Casimir inequalities for a spin-(2, ½, ½, ½, ½) Heisenberg strip with five sites, three triangles and one pendant spin per cell

Each cell n ∈ ℤ has spins aₙ, bₙ, cₙ, dₙ and fₙ of lengths 2, ½, ½, ½ and ½ (ħ = 1), and

H = Σₙ [2 aₙ·bₙ + 3 (aₙ·cₙ + fₙ·aₙ₊₁ + aₙ·dₙ + dₙ·aₙ₊₁ + cₙ·fₙ) + 4 (cₙ·dₙ + dₙ·fₙ)].

Bound the ground-state energy per cell, e, in exact rationals by adding angular momenta.

Bounds and percentage ranges are rounded outwards (lower ends down, upper ends up), but a fraction's decimal after ≈ is rounded to the nearest. The gap and percentages come from the printed bounds.

Averaged over n, let x = ⟨aₙ·bₙ⟩, y = ⟨aₙ·cₙ + fₙ·aₙ₊₁⟩/2, z = ⟨aₙ·dₙ + dₙ·aₙ₊₁⟩/2, u = ⟨cₙ·dₙ + dₙ·fₙ⟩/2 and v = ⟨cₙ·fₙ⟩, so that e = 2x + 6y + 6z + 8u + 3v. A block here is two groups of spins, with one coupling inside each and one between them. The pairs in a group of total length A add up to [A(A + 1) − Σs(s + 1)]/2, and groups of lengths A ≥ B have a scalar product in [−B(A + 1), AB]. A block's lowest level, averaged over its images under the lattice's symmetries, is a linear inequality on the means, and a linear program combines these.

Single bonds give x ≥ −3/2, y ≥ −3/2, z ≥ −3/2, u ≥ −3/4 and v ≥ −3/4, so e ≥ −3 − 9 − 9 − 6 − 9/4 = −117/4 = −29.25.

Blocks of three spins:
- With d₁ + f₁ of length 0 or 1, a₂·(d₁ + f₁) + 3 d₁·f₁ is at least 0 − 9/4 = −9/4 or −3 + 3/4 = −9/4, so y + z + 3u ≥ −9/4 (the last optimum had −21/4).
- f₁·(c₁ + a₂) ≥ −½×(5/2 + 1), so y + v ≥ −7/4 (was −9/4).
- d₁·(a₁ + a₂) ≥ −½×(4 + 1), so z ≥ −5/4 (was −3/2).
- With c₁ + f₁ of length 0 or 1, −2 d₁·(c₁ + f₁) + c₁·f₁ is at least 0 − 3/4 = −3/4 or −1 + 1/4 = −3/4, so −4u + v ≥ −3/4.
Then e = 2x + 4(y + z + 3u) + 2(y + v) + 2z + (−4u + v) ≥ −3 − 9 − 7/2 − 5/2 − 3/4 = −75/4 = −18.75. An optimal point is x = −3/2, y = −1, z = −5/4, u = 0, v = −3/4.

Blocks of four spins:
- With d₁ + f₁ of length 0 or 1, 2 (c₁ + a₂)·(d₁ + f₁) + 7 d₁·f₁ is at least 0 − 21/4 = −21/4 or −7 + 7/4 = −21/4, so 2y + 2z + 9u + 2v ≥ −21/4 (was −6).
Then e = 2x + (62/11)(y + z + 3u) + (2/11)(2y + 2z + 9u + 2v) + (29/11)(−4u + v) ≥ −3 − 279/22 − 21/22 − 87/44 = −819/44 ≈ −18.6136. An optimal point is x = −3/2, y = −14/11, z = −13/11, u = 3/44, v = −21/44. Such blocks of five or six gain nothing in x, y, z, u and v alone.

Bring in the uncoupled p = ⟨aₙ·fₙ + cₙ·aₙ₊₁⟩/2, which must cancel in the end:
- With c₁ + d₁ + a₂ of length 1, 2 or 3, 6 f₁·(c₁ + d₁ + a₂) + c₁·d₁ + c₁·a₂ + d₁·a₂ is at least −6 − 11/4 = −35/4, −9 − 3/4 = −39/4 or −12 + 9/4 = −39/4, so 6y + z + 7u + 6v + p ≥ −39/4.
- With d₁ + a₂ of length 3/2 or 5/2, −5 c₁·(d₁ + a₂) + d₁·a₂ is at least −15/4 − 3/2 = −21/4 or −25/4 + 1 = −21/4, so z − 5u − 5p ≥ −21/4.
Then e = 2x + 5(y + z + 3u) + (1/6)(6y + z + 7u + 6v + p) + (4/5)z + (1/30)(z − 5u − 5p) + 2(−4u + v) ≥ −3 − 45/4 − 13/8 − 1 − 7/40 − 3/2 = −371/20 = −18.55. An optimal point is x = −3/2, y = −13/10, z = −5/4, u = 1/10, v = −7/20, p = 7/10.

All two-group blocks of up to six among seven consecutive spins (ordered a₁, b₁, c₁, d₁, f₁, a₂, …), with 19 unknowns, give e ≥ −17.6579 from 19 inequalities, a separate certificate that is not printed. The uncoupled p was picked with hindsight, by trying subsets of the means in this program's certificate.

From above, take products of blocks in which two groups at full length are coupled to their least total spin. The projection theorem gives the moments, and a bond between blocks has their product. Periods of 1 and 2 cells were searched.
- Single spins, repeated every cell: point a₁ up and b₁, c₁, d₁, f₁ down. Then x = −1, y = −1, z = −1, u = 1/4 and v = 1/4, so e ≤ −45/4 = −11.25.
- Pairs, repeated every cell: couple a₂ with f₁ to total spin 3/2, pointing up, so that ⟨f₁·a₂⟩ = −3/2, ⟨aᶻ₂⟩ = 9/5 and ⟨fᶻ₁⟩ = −3/10; point b₁, c₁, d₁ down. Then x = −9/10, y = (−3/2 − 9/10)/2 = −6/5, z = −9/10, u = (1/4 + 3/20)/2 = 1/5 and v = 3/20, so e ≤ −247/20 = −12.35.
- Up to five spins, repeated every cell: couple d₁ + f₁ + b₂ + c₂ (spin 2) with a₂ to a singlet, so that, for example, ⟨d₁·a₂⟩ = −3/2. Then x = −3/2, y = −3/2, z = (−3/2 + 0)/2 = −3/4, u = (0 + 1/4)/2 = 1/8 and v = 0, so e ≤ −31/2 = −15.5.

Numerically, locally translation-invariant density matrices on 9 spins certify e ≥ −16.884 (2 s for the best cluster tried), and a matrix-product state of bond dimension 32 certifies e ≤ −16.625 (1 s). The gap between the rational bounds −17.6579 (from all two-group blocks) and −31/2 is 2.16, about 13% of |e| ≈ 16.625. By the numerical bounds, the rational lower bound's own error is 35 to 48% of that gap.

The matrix-product state has x = −1.41237, y = −1.45539, z = −1.02280, u = 0.15375, v = −0.05387 and p = −0.05593 (uncertified). Its excess over −371/20 is the sum of each inequality's slack times its multiplier:

inequality | slack | multiplier | product
x ≥ −3/2 | 0.08763 | 2 | 0.1753
y + z + 3u ≥ −9/4 | 0.23306 | 5 | 1.1653
6y + z + 7u + 6v + p ≥ −39/4 | 0.69196 | 1/6 | 0.1153
z ≥ −5/4 | 0.22720 | 4/5 | 0.1818
z − 5u − 5p ≥ −21/4 | 3.73810 | 1/30 | 0.1246
−4u + v ≥ −3/4 | 0.08113 | 2 | 0.1623

These products, from the rounded means, add up to 1.9246.

With coupling J on the y, z and v bonds, e = 2x + 2Jy + 2Jz + 8u + Jv. Keep to coupled pairs. Other blocks then matter too:
- d₁·(c₁ + f₁) ≥ −½×(1 + 1), so u ≥ −1/2.
- c₁·f₁ ≤ ½×½, so v ≤ 1/4.
- With d₁ + a₂ of length 3/2 or 5/2, 5 f₁·(d₁ + a₂) + d₁·a₂ is at least −25/4 − 3/2 = −31/4 or −35/4 + 1 = −31/4, so 5y + z + 5u ≥ −31/4.

J | optimal x, y, z, u, v | e ≥
0 to 8/9 | −3/2, 3/8, −1, −1/2, 1/4 | −7 − J
8/9 to 16/15 | −3/2, 1/12, −13/12, −5/12, 1/4 | −19/3 − (7/4)J
16/15 to 4 | −3/2, −53/44, −5/4, 3/44, −21/44 | −27/11 − (237/44)J
4 to 16 | −3/2, −29/20, −5/4, 3/20, −3/20 | −9/5 − (111/20)J